Bose–Hubbard model on the striped square lattice at filling 1

Each site of the infinite striped square lattice (rows of A sites alternate with rows of B sites) holds any number of bosons, n = b†b. An A site (1/2 of all) has 2 AA bonds and 2 AB bonds, and a B site has 2 AB bonds and 2 BB bonds.
H = −Σ_AA K_ij − ¼ Σ_AB K_ij − Σ_BB K_ij + Σ u_i, with K_ij = b_i†b_j + h.c. and u = (3/2)n(n − 1), to which B sites add (3/2)n.
Bound e, the lowest energy per site at mean density ⟨n⟩ = 1.

Bounds and percentage ranges are rounded outwards (lower ends down, upper ends up). Gaps and other percentages come from the printed numbers.

Anderson's bound writes H as a sum of overlapping cluster Hamiltonians h, each at least its lowest level. A chemical potential handles the density: replacing u by v = u − 0.22n shifts e by −0.22. Each h conserves N = Σ n, so small N can be diagonalized (levels at or near the minimum are rounded down, to certified floors). For the tail of large N, h is bounded by a sum of one-site floors, since ±K_ij ≤ n_i + n_j.
An AA bond has h = −K₁₂ + 0.4(v₁ + v₂). On |1, 1⟩, |2, 0⟩ (symmetrized) it is [−0.176, −2; −2, 1.024]. For N = 0…4 the lowest levels are 0, −1.088, −1.6641, −1.6641, −1.086. For whole n the floor is 0.6n² − 1.688n ≥ n − 2.976 on each end, so h ≥ N − 5.952, which is at least −0.952 from N = 5 on.
An AB bond, from A to B, has h = −¼K₁₂ + 0.1v₁ + 0.1v₂. On |0, 2⟩, |1, 1⟩, |2, 0⟩ it is [0.556, −¼√2, 0; −¼√2, 0.106, −¼√2; 0, −¼√2, 0.256]. For N = 0…3 the lowest levels are 0, −0.208, −0.278, −0.205. For whole n the floor is 0.15n² − 0.422n ≥ 0.2n − 0.644 on A and 0.15n² − 0.272n ≥ 0.2n − 0.344 on B, so h ≥ 0.2N − 0.988, which is at least −0.188 from N = 4 on.
A BB bond has h = −K₁₂ + 0.4(v₁ + v₂). On |1, 1⟩, |2, 0⟩ (symmetrized) it is [1.024, −2; −2, 2.224]. For N = 0…2 the lowest levels are 0, −0.4881, −0.464. For whole n the floor is 0.6n² − 1.088n ≥ 0.7n − 1.188 on each end, so h ≥ 0.7N − 2.376, which is at least −0.276 from N = 3 on.
So e ≥ 0.22 + 1/2 × (−1.6641) − 0.278 + 1/2 × (−0.4881) ≥ −1.135.

For the star of bonds around an A site, let h be 0.6u − 0.42n at the centre, plus the mean of 0.35u − 0.06n − K over its 2 AA neighbours, plus the mean of 0.11u − 0.07n − 0.28K over its 2 AB neighbours. For N = 0…9 the lowest levels are 0, −0.983, −1.525, −1.85, −2.013, −2.085, −2.0876, −2.024, −1.895, −1.702, and none is below −1.447 from there to N = 12. For whole n the floor is 0.9n² − 2.6n ≥ 0.4n − 2.4 on the centre, 0.2625n² − 0.7925n ≥ 0.4n − 1.335 on each of 2 tips and 0.0825n² − 0.175n ≥ 0.4n − 0.9825 on each of 2 tips, so h ≥ 0.4N − 7.035, which is at least −1.835 from N = 13 on.
For the star of bonds around a B site, let h be 0.56u − 0.35n at the centre, plus the mean of 0.05u + 0.04n − 0.22K over its 2 AB neighbours, plus the mean of 0.33u − 0.02n − K over its 2 BB neighbours. For N = 0…7 the lowest levels are 0, −0.38, −0.55, −0.627, −0.6604, −0.657, −0.618, −0.544, and none is below −0.438 from there to N = 12. For whole n the floor is 0.84n² − 1.57n ≥ 0.22n − 0.95 on the centre, 0.0375n² − 0.1275n ≥ 0.22n − 0.8 on each of 2 tips and 0.2475n² − 0.51n ≥ 0.22n − 0.4825 on each of 2 tips, so h ≥ 0.22N − 3.515, which is at least −0.655 from N = 13 on.
The stars add up to H with u replaced by u − 0.44n, so e ≥ 0.44 + 1/2 × (−2.0876) + 1/2 × (−0.6604) ≥ −0.934.

Trial states bound e from above. The best Gutzwiller product of one-site states that was found has probabilities P(0), P(1), … ≈ 0.152, 0.509, 0.288, 0.048, 0.003, <0.001, … with |⟨b⟩| = 1.05 on A, and 0.381, 0.492, 0.118, 0.009, <0.001, … with |⟨b⟩| = 0.83 on B. From its unrounded amplitudes, on-site energy 1.46971 and hopping −2.2357 give e ≤ −0.765. Products of clusters of 2 sites, holding 1/2 of the AA bonds and 1/2 of the BB bonds, give −0.790. Those of 4 sites, holding 3/4 of the AA bonds and 3/4 of the BB bonds, give −0.807.

In the table, a cluster's bonds first have equal weights within a class, each with its share of its ends. Then each u, n and bond gets its own weight. The chemical potential is optimized for every entry. Sectors up to the listed N are certified one by one, on symmetric states, which hold the lowest level by Perron–Frobenius. Gaps from the reweighted bounds to −0.807 are relative to T = 2.24, the size of the hopping energy in the cluster product.
clusters | sites | N ≤ | states in the largest sector | e ≥ (equal) | e ≥ (reweighted) | gap | seconds
bonds | 2, 2, 2 | 24 | 25 | −1.134 | −1.120 | 14% | 0.3
4-rings | 4 | 10 | 146 | −1.009 | −1.009 | 9.0% | 0.1
stars | 5, 5 | 13 | 756 | −0.937 | −0.932 | 5.6% | 1
two 4-rings on one bond | 6, 6, 6 | 15 | 7872 | −0.952 | −0.921 | 5.1% | 4

Once averaged over the lattice's symmetries, a state has the same ⟨n⟩, ⟨u⟩ and ⟨K⟩ throughout each class, and reweighting exploits that. The optimum of the equally weighted two 4-rings on one bond has these uncertified averages (leaving out two clusters whose bonds' best weights are nearly 0, where any missing share lies):
part | averages | its best share of the class's u or K
α: 2 A sites of degree 2 | ⟨n⟩ = 1.24, ⟨u⟩ = 1.20 | 0.33
β: 1 A site of degree 3 | ⟨n⟩ = 1.26, ⟨u⟩ = 1.29 | 0.66
γ: 2 B sites of degree 2 | ⟨n⟩ = 0.75, ⟨u⟩ = 1.46 | 0.30
δ: 1 B site of degree 3 | ⟨n⟩ = 0.75, ⟨u⟩ = 1.47 | 0.69
2 AA bonds α–β | ⟨K⟩ = 2.31 | 0.99
2 AB bonds α–γ | ⟨K⟩ = 1.65 | 0.02
1 AB bond β–δ | ⟨K⟩ = 1.60 | 0.97
2 BB bonds δ–γ | ⟨K⟩ = 1.43 | 0.99
After reweighting, ⟨u⟩ = 1.24 on A sites, ⟨u⟩ = 1.50 on B sites, ⟨K⟩ = 2.29 on AA bonds, ⟨K⟩ = 1.70 on AB bonds and ⟨K⟩ = 1.44 on BB bonds. Leaving the weights of n, of u or of the bonds unoptimized gives −0.930, −0.950 or −0.950. With all weights free, also making equivalent sites agree on every P(n) up to n = 4 adds nothing visible. Thus −0.921 ≤ e ≤ −0.807, and the Gutzwiller bound is too high by 1.8% to 7.0% of T.

With the hopping scaled by s, using reweighted stars:
s | e ≥ | Gutzwiller e ≤ | its largest |⟨b⟩|
1/4 | 0.603 | 0.685 | 0.73
1/2 | 0.162 | 0.285 | 0.96
3/4 | −0.368 | −0.219 | 1.02
5/4 | −1.513 | −1.333 | 1.06
3/2 | −2.105 | −1.914 | 1.07
2 | −3.306 | −3.101 | 1.07
As e is concave in s, the true hopping energy at s = 1 is at least (−3.306 + 0.807)/1 = −2.499 and at most (−0.807 − 0.162)/0.5 = −1.938.